Bosons with density-assisted hopping on the honeycomb lattice at filling 1

Each site of the infinite honeycomb lattice holds any number of bosons, n = b†b. A site has 3 neighbours.
H = −Σ_⟨ij⟩ K_ij + Σ u_i, with K_ij = b_i†b_j + (2/3)b_i†(n_i + n_j)b_j + h.c. and u = 15n(n − 1).
Bound e, the lowest energy per site at mean density ⟨n⟩ = 1.

Bounds and percentage ranges are rounded outwards (lower ends down, upper ends up). Gaps and other percentages come from the printed numbers.

Anderson's bound writes H as a sum of overlapping cluster Hamiltonians h, each at least its lowest level. Single bonds need no chemical potential here. Each h conserves N = Σ n, so small N can be diagonalized (levels at or near the minimum are rounded down, to certified floors). For the tail of large N, h is bounded by a sum of one-site floors, since K_ij ≤ κ_i + κ_j with κ = (1/3)n + (4/3)n².
A bond has h = −K₁₂ + (1/3)(u₁ + u₂). On |1, 1⟩, |2, 0⟩ (symmetrized) it is [0, −10/3; −10/3, 10]. For N = 0…2 the lowest levels are 0, −1, −1.0093. For whole n the floor is (11/3)n² − (16/3)n ≥ 5n − 20/3 on each end, so h ≥ 5N − 40/3, which is at least 1.6666 from N = 3 on. So e ≥ 3/2 × (−1.0093) ≥ −1.514.

For the star of bonds around a site, let h be 0.73u − 7.74n at the centre, plus the mean of 0.27u − 0.18n − 1.5K over its 3 neighbours. For N = 0…8 the lowest levels are 0, −7.836, −8.332, −8.654, −8.7419, −7.521, −5.811, −3.59, −0.709. For whole n the floor is 8.95n² − 19.19n ≥ 2n − 12.24 on the centre and (41/60)n² − (473/300)n ≥ 2n − 4.58 on each of 3 tips, so h ≥ 2N − 25.98, which is at least −7.98 from N = 9 on. The stars add up to H with u replaced by u − 7.92n, so e ≥ 7.92 − 8.7419 ≥ −0.822.

Trial states bound e from above. The best Gutzwiller product of one-site states that was found has probabilities P(0), P(1), … ≈ 0.012, 0.976, 0.012, <0.001, … with |⟨b⟩| = 0.27. From its unrounded amplitudes, on-site energy 0.371 and hopping −0.378 give e ≤ −0.007. Products of clusters of 2 sites, holding 1/3 of the bonds, give −0.182. Those of 4 sites, holding 1/2 of the bonds, give −0.278. A pair gas starts from n = 1 everywhere, with energy 0. Exciting a bond to (|2, 0⟩ + |0, 2⟩)/√2 costs Δ = 30, with matrix element τ = 10/3. Let ψ be the square root of a distribution that excites disjoint bonds with weight y² each, y = 0.11. As ψ ≥ 0 and no off-diagonal element of H is positive, other hops can be dropped, and a bond that is excited with probability w adds at most w(Δ − 2τ/y). The monomer–dimer recursion gives w ≥ 0.011415. With 3/2 bonds per site that adds at most −0.5240, so e ≤ −0.524.

In the table, a cluster's bonds first have equal weights within a class, each with its share of its ends. Then each u, n and bond gets its own weight. The chemical potential is optimized for every entry. Sectors up to the listed N are certified one by one, on symmetric states, which hold the lowest level by Perron–Frobenius. A double star is a bond and every bond that touches it. Gaps from the reweighted bounds to −0.524 are relative to T = 1.04, the size of the retained hopping energy in the pair gas.
clusters | sites | N ≤ | states in the largest sector | e ≥ (equal) | e ≥ (reweighted) | gap | seconds
bonds | 2 | 24 | 13 | −1.514 | −1.514 | 95% | 0.08
stars | 4 | 8 | 41 | −0.911 | −0.822 | 29% | 0.1
double stars | 6 | 17 | 4158 | −0.831 | −0.712 | 18% | 3
hexagons | 6 | 11 | 392 | −0.864 | −0.864 | 33% | 0.2

Once averaged over the lattice's symmetries, a state has the same ⟨n⟩, ⟨u⟩ and ⟨K⟩ throughout each class, and reweighting exploits that. The optimum of the equally weighted double stars has these uncertified averages:
part | averages | its best share of the class's u or K
α: 2 sites of degree 3 | ⟨n⟩ = 1.00, ⟨u⟩ = 1.15 | 0.85
β: 4 sites of degree 1 | ⟨n⟩ = 1.00, ⟨u⟩ = 0.62 | 0.15
1 bond α–α | ⟨K⟩ = 0.94 | 0.36
4 bonds α–β | ⟨K⟩ = 1.24 | 0.64
After reweighting, ⟨u⟩ = 0.95 on sites and ⟨K⟩ = 1.11 on bonds. Leaving the weights of n, of u or of the bonds unoptimized gives −0.758, −0.816 or −0.768. With all weights free, also making equivalent sites agree on every P(n) up to n = 4 adds nothing visible. At the reweighted optimum (−0.712) the 6-site cluster has N = 6. Thus −0.712 ≤ e ≤ −0.524, and the Gutzwiller bound is too high by 49% to 68% of T.

With the hopping scaled by s, using reweighted double stars:
s | e ≥ | Gutzwiller e ≤ | its largest |⟨b⟩|
1/4 | −0.037 | 0.000 | 0
1/2 | −0.154 | 0.000 | 0
3/4 | −0.370 | 0.000 | 0
5/4 | −1.211 | −0.352 | 0.63
As e is concave in s, the true hopping energy at s = 1 is at least (−1.211 + 0.524)/0.25 = −2.748 and at most (−0.524 + 0.154)/0.5 = −0.74.